Slowest relaxation of partner exchange among dimers of three kinds of atom

N particles react by
A + C ⇌ 2B, k = 9 forward, 1 back
A + E ⇌ B + D, k = 3 forward, 1 back
A + F ⇌ 2D, k = 1 forward, 1 back
B + E ⇌ C + D, k = 1 forward, 3 back
B + F ⇌ D + E, k = 1 forward, 3 back
C + F ⇌ 2E, k = 1 forward, 1 back
at rates k·nn′/N, or k·n(n − 1)/N for like reactants. Bound the master equation's least nonzero decay rate Δ, over all compositions, as N → ∞.

All bounds are rounded outwards (lower ones down, upper ones up). The percentage width comes from the printed bounds.

Write dp/dt = −Hp/N. Detailed balance holds at A:B:C:D:E:F = 1:3:1:1:1:1, so H is similar to a sum of positive terms hᵢⱼ, one for each pair of particles. It conserves n(B) + 2n(C) + n(E) and n(B) + 2n(C) − n(D) − 2n(F). Two particles: H = [[9,−2], [−9,2]] on AC,BB; H = [[3,−1], [−3,1]] on AE,BD; H = [[1,−2], [−1,2]] on AF,DD; H = [[1,−3], [−1,3]] on BE,CD; H = [[1,−3], [−1,3]] on BF,DE; H = [[1,−2], [−1,2]] on CF,EE; and H = 0 on any other pair. So a pair term has norm 11.

Upper bounds. The fractions obey a′ = −9ac − 3ae − af + b² + bd + d², b′ = 18ac + 3ae − 2b² − bd − be − bf + 3cd + 3de, c′ = −9ac + b² + be − 3cd − cf + e², d′ = 3ae + 2af − bd + be + bf − 3cd − 2d² − 3de, e′ = −3ae + bd − be + bf + 3cd + 2cf − 3de − 2e², f′ = −af − bf − cf + d² + 3de + e². Near an equilibrium, linear observables are eigenfunctions up to an error of order 1/√N, so each nonzero eigenvalue x of the linearized dynamics is at least Δ. Among the species present, its matrix is minus the Jacobian. For absent species it is instead minus the rate matrix of one such particle in that background, which counts as lost when a reaction leaves two of them. A search for equilibria with low x gave these examples. By composition A:B:C:D:E:F,
1:0:0:0:0:0 has [[0,0,0,0,0,0], [0,0,0,0,0,0], [0,0,9,0,0,0], [0,0,0,0,0,0], [0,0,0,0,3,0], [0,0,0,0,0,1]], x³(x − 1)(x − 3)(x − 9) = 0, so Δ ≤ 1.
0:0:1:0:0:0 has [[9,0,0,0,0,0], [0,0,0,0,0,0], [0,0,0,0,0,0], [0,0,0,3,0,0], [0,0,0,0,0,0], [0,0,0,0,0,1]], x³(x − 1)(x − 3)(x − 9) = 0, so Δ ≤ 1.
0:0:0:0:0:1 has [[1,0,0,0,0,0], [0,1,0,0,0,0], [0,0,1,0,0,0], [0,0,0,0,0,0], [0,0,0,0,0,0], [0,0,0,0,0,0]], x³(x − 1)³ = 0, so Δ ≤ 1.
1:3:1:0:0:0 has [[9,−6,9,0,0,0], [−18,12,−18,0,0,0], [9,−6,9,0,0,0], [0,0,0,6,−6,0], [0,0,0,−6,6,0], [0,0,0,0,0,5]]/5, x³(x − 1)(5x − 12)(x − 6) = 0, so Δ ≤ 1.
0:0:1:0:6:36 has [[63,0,0,0,0,0], [0,42,0,−21,0,0], [0,0,36,0,−12,1], [0,−42,0,21,0,0], [0,0,−72,0,24,−2], [0,0,36,0,−12,1]]/43, x³(43x − 61)(43x − 63)² = 0, so Δ ≤ 61/43.
16:576:2304:4:48:1 has [[20881,−1156,144,−584,48,16], [−41616,2357,−300,−6480,516,576], [20736,−1200,157,6912,−672,2304], [−146,−45,12,7648,−612,−608], [144,43,−14,−7344,828,−5184], [1,1,1,−152,−108,2896]]/2949, so Δ ≤ 1.058.

Lower bounds. H² sums products of pair terms that coincide (≥ 0), share one particle (T) or are disjoint (R ≥ 0). If T + tR ≥ κH for n particles and some fixed t, averaging over the n-subsets of N particles gives T + tR(n − 3)/(N − 3) ≥ κH(N − 2)/(n − 2). For large N the left side is at most H², so Δ ≥ κ/(n − 2). For n = 3, κ is the least generalized eigenvalue away from the zero mode. On the classes of connected states on which H acts, leaving out repeated spectra:
AAC,ABB: H = [[18,−2], [−18,2]], T = [[162,−18], [−162,18]], κ = 9
AAE,ABD: H = [[6,−1], [−6,1]], T = [[18,−3], [−18,3]], κ = 3
AAF,ADD: H = [[2,−2], [−2,2]], T = [[2,−2], [−2,2]], κ = 1
ABC,BBB: H = [[9,−6], [−9,6]], T = [[36,−24], [−36,24]], κ = 4
ABE,ACD,BBD: H = [[4,−3,−2], [−1,12,−2], [−3,−9,4]], T = [[9,−18,−2], [−6,54,−8], [−3,−36,10]], 5κ² − 32κ + 42 = 0, κ = (16 − √46)/5
ABF,ADE,BDD: H = [[2,−3,−2], [−1,6,−2], [−1,−3,4]], T = [[2,−6,0], [−2,21,−10], [0,−15,10]], 3κ² − 14κ + 10 = 0, κ = (7 − √19)/3
ACF,AEE,BBF,BDE,CDD: H = [[11,−2,−2,0,−2], [−1,8,0,−1,0], [−9,0,4,−3,0], [0,−6,−2,5,−6], [−1,0,0,−1,8]], T = [[38,−32,−8,10,−32], [−16,42,4,−9,8], [−36,36,10,−15,36], [30,−54,−10,23,−54], [−16,8,4,−9,42]], (4κ − 17)(16κ³ − 165κ² + 321κ − 154) = 0, κ = 0.7432
AEF,BDF,DDE: H = [[4,−1,−2], [−3,2,−6], [−1,−1,8]], T = [[6,0,−12], [0,5,−30], [−6,−5,42]], 5κ² − 32κ + 30 = 0, κ = (16 − √106)/5
So Δ ≥ 0.743.
For n = 4, t = 1, κ is the least generalized eigenvalue away from the zero mode. On the worst classes of connected states on which H acts, leaving out repeated spectra:
AAAF,AADD: H = [[3,−2], [−3,2]], T + R = [[6,−4], [−6,4]], κ = 2
AABF,AADE,ABDD: H = [[3,−3,−2], [−1,9,−2], [−2,−6,4]], T + R = [[6,−12,−2], [−4,60,−16], [−2,−48,18]], 4κ² − 35κ + 52 = 0, κ = (35 − √393)/8
AACF,AAEE,ABBF,ABDE,ACDD,BBDD: H = [[21,−2,−2,0,−2,0], [−1,14,0,−1,0,0], [−18,0,5,−3,0,−2], [0,−12,−2,8,−6,−4], [−2,0,0,−1,17,−2], [0,0,−1,−3,−9,8]], T + R = [[276,−64,−30,10,−70,8], [−32,156,4,−18,8,4], [−270,72,36,−21,72,−8], [60,−216,−14,68,−90,−32], [−70,16,8,−15,188,−24], [36,36,−4,−24,−108,52]], κ = 1.869
ABCF,ABEE,ACDE,BBBF,BBDE,BCDD: H = [[12,−2,−3,−6,0,−2], [−1,10,−3,0,−2,0], [−1,−2,18,0,−2,−2], [−9,0,0,9,−3,0], [0,−6,−9,−3,9,−6], [−1,0,−3,0,−2,10]], T + R = [[96,−32,−66,−60,32,−32], [−16,82,−51,12,−24,20], [−22,−34,222,12,−24,−34], [−90,36,54,66,−42,36], [48,−72,−108,−42,82,−72], [−16,20,−51,12,−24,82]], (5κ − 31)(21κ⁴ − 681κ³ + 7358κ² − 29260κ + 33176) = 0, κ = 1.869
ACFF,AEEF,BBFF,BDEF,CDDF,DDEE: H = [[13,−2,−2,0,−2,0], [−2,9,0,−1,0,−2], [−9,0,6,−3,0,0], [0,−6,−4,6,−6,−12], [−2,0,0,−1,9,−2], [0,−1,0,−1,−1,16]], T + R = [[84,−38,−16,10,−38,8], [−38,60,8,−9,12,−32], [−72,36,28,−24,36,36], [60,−54,−32,48,−54,−192], [−38,12,8,−9,60,−32], [4,−16,4,−16,−16,212]], (3κ − 16)(53κ⁴ − 1558κ³ + 14768κ² − 49796κ + 53424) = 0, κ = 2.200
AEFF,BDFF,DDEF: H = [[5,−1,−2], [−3,3,−6], [−2,−2,8]], T + R = [[14,0,−14], [0,12,−36], [−14,−12,50]], 2κ² − 17κ + 28 = 0, κ = (17 − √65)/4
So Δ ≥ 0.934.

Lower bounds on Δ as n grows. Knabe's version uses only the n-particle gap ε and the pair term's norm, and the other columns are κ/(n − 2):
n | largest matrix | gap ε of H ≥ | Knabe (ε − 11)/(n − 2) | t = 0 | t = 1 | t = 100 | seconds
3 | 5 | 4 | none | 0.743 | 0.743 | 0.743 | 0.2
4 | 6 | 5 | none | 0.870 | 0.934 | 0.948 | 0.3
5 | 9 | 6 | none | 0.918 | 0.956 | 0.968 | 0.4
7 | 18 | 8 | none | 0.952 | 0.973 | 0.980 | 0.9
10 | 40 | 11 | none | 0.966 | 0.983 | 0.988 | 2

So 0.988 ≤ Δ ≤ 1, a width of 1.2% of the upper bound. A worst state (uncertified) at n = 10, t = 100 has mean composition 59:28:1:4:<1:8%, against 100:0:0:0:0:0% for the nearest tied best equilibrium above.